Proving the ground-state spin of a square pyramid as a hopping varies

The five sites have one orbital each, and the eight bonds are 1–2–3–4–5, 1–4, 1–5, 2–5 and 3–5. The Hamiltonian is H = −t Σ hᵢⱼ + U Σ nᵢ↑nᵢ↓, where hᵢⱼ = Σσ (c†ᵢσ cⱼσ + h.c.) hops along a bond. Here t = 1 and U = 12, so energies are in units of t.

Let H(λ) be this Hamiltonian with the hopping on 1–5, 2–5, 3–5 and 4–5 multiplied by λ. E(S) is the finite model's lowest energy with six electrons and total spin S. Which spin is lowest at each point of 0.4 ≤ λ ≤ 1.6?

Lower bounds are rounded down (after a tiny safety margin that can shift even round values), intervals where the spin is proved are rounded inwards, and those that contain a crossing outwards. Percentages come from the printed intervals.

Values on a grid prove nothing in between, but each E is a minimum of functions linear in λ, and so is concave. It therefore lies above the chord through any two lower bounds, between their points, and below the straight line ⟨H(λ)⟩ of any one trial state, whose slope is that state's hopping energy on the scaled bonds per unit λ. The lower bounds below come from verified Cholesky factorizations (the numbers of multiplets are 50 for S = 0 and 45 for S = 1; 0.1 s in all), and the lines from the lowest state at each point, rounded upwards.

λ | E(0) ≥ | line above E(0) | E(1) ≥ | line above E(1) | other spins ≥
0.4 | 9.8154 | 9.9031 − 0.2189λ | 9.6468 | 10.0499 − 1.0074λ | 9.7193
0.6 | 9.7607 | 9.9574 − 0.3276λ | 9.4080 | 10.2263 − 1.3636λ | 9.4379
0.8 | 9.3786 | 11.3369 − 2.4477λ | 9.1070 | 10.4153 − 1.6351λ | 9.1132
0.9 | 9.1298 | 11.4038 − 2.5265λ | 8.9377 | 10.5115 − 1.7484λ | 8.9408
1 | 8.8735 | 11.4722 − 2.5986λ | 8.7577 | 10.6087 − 1.8509λ | 8.7639
1.16 | 8.4492 | 11.5852 − 2.7034λ | 8.4495 | 10.7674 − 1.998λ | 8.4736
1.2 | 8.3405 | 11.6141 − 2.7278λ | 8.3689 | 10.8078 − 2.0323λ | 8.3999
1.6 | 7.2048 | 11.9125 − 2.9422λ | 7.4929 | 11.2344 − 2.3383λ | 7.6473

The lines above E(0) from λ = 1.2 and 1.6 meet at λ ≈ 1.39179, at a height of 7.8176. The nearest rival chord, under E(1), is at 7.9489 there and clears both ends too, so S = 0 on that whole interval. Between λ = 1 and 1.16, the chord under E(0) minus the line 10.6087 − 1.8509λ above E(1) goes from 0.1157 to −0.012456, which gives S = 1 from 1 up to 1.144. Between λ = 1.6 and 1.2, the chord under E(1) minus the line 11.9125 − 2.9422λ above E(0) goes from 0.28792 to −0.01296, which gives S = 0 from 1.6 down to 1.218. The points were chosen one at a time, each near the middle of a long stretch that was still open. Using every interval's chords and the lines from its two ends, they decide this much:

point added | proved | share of the range left open
0.4 and 1.6 | S = 1 on (0.4, 0.5); S = 0 on (1.35, 1.6) | 71%
1 | S = 1 on (0.4, 0.52) and (0.98, 1.12); S = 0 on (1.24, 1.6) | 48%
0.8 | S = 1 on (0.4, 0.54), (0.76, 0.85) and (0.95, 1.12); S = 0 on (1.24, 1.6) | 37%
0.6 | S = 1 on (0.4, 0.85) and (0.95, 1.12); S = 0 on (1.24, 1.6) | 18%
1.2 | S = 1 on (0.4, 0.853) and (0.942, 1.154); S = 0 on (1.165, 1.6) | 8.3%
0.9 | S = 1 on (0.4, 1.154); S = 0 on (1.165, 1.6) | 0.92%
1.16 | S = 1 on (0.4, 1.1592); S = 0 on (1.1597, 1.6) | 0.042%

The triplet and the singlet cross somewhere in 1.1592 ≤ λ ≤ 1.1597. At λ = 1.16 their lines' slopes are −1.998 and −2.7034, so raising λ favours the singlet.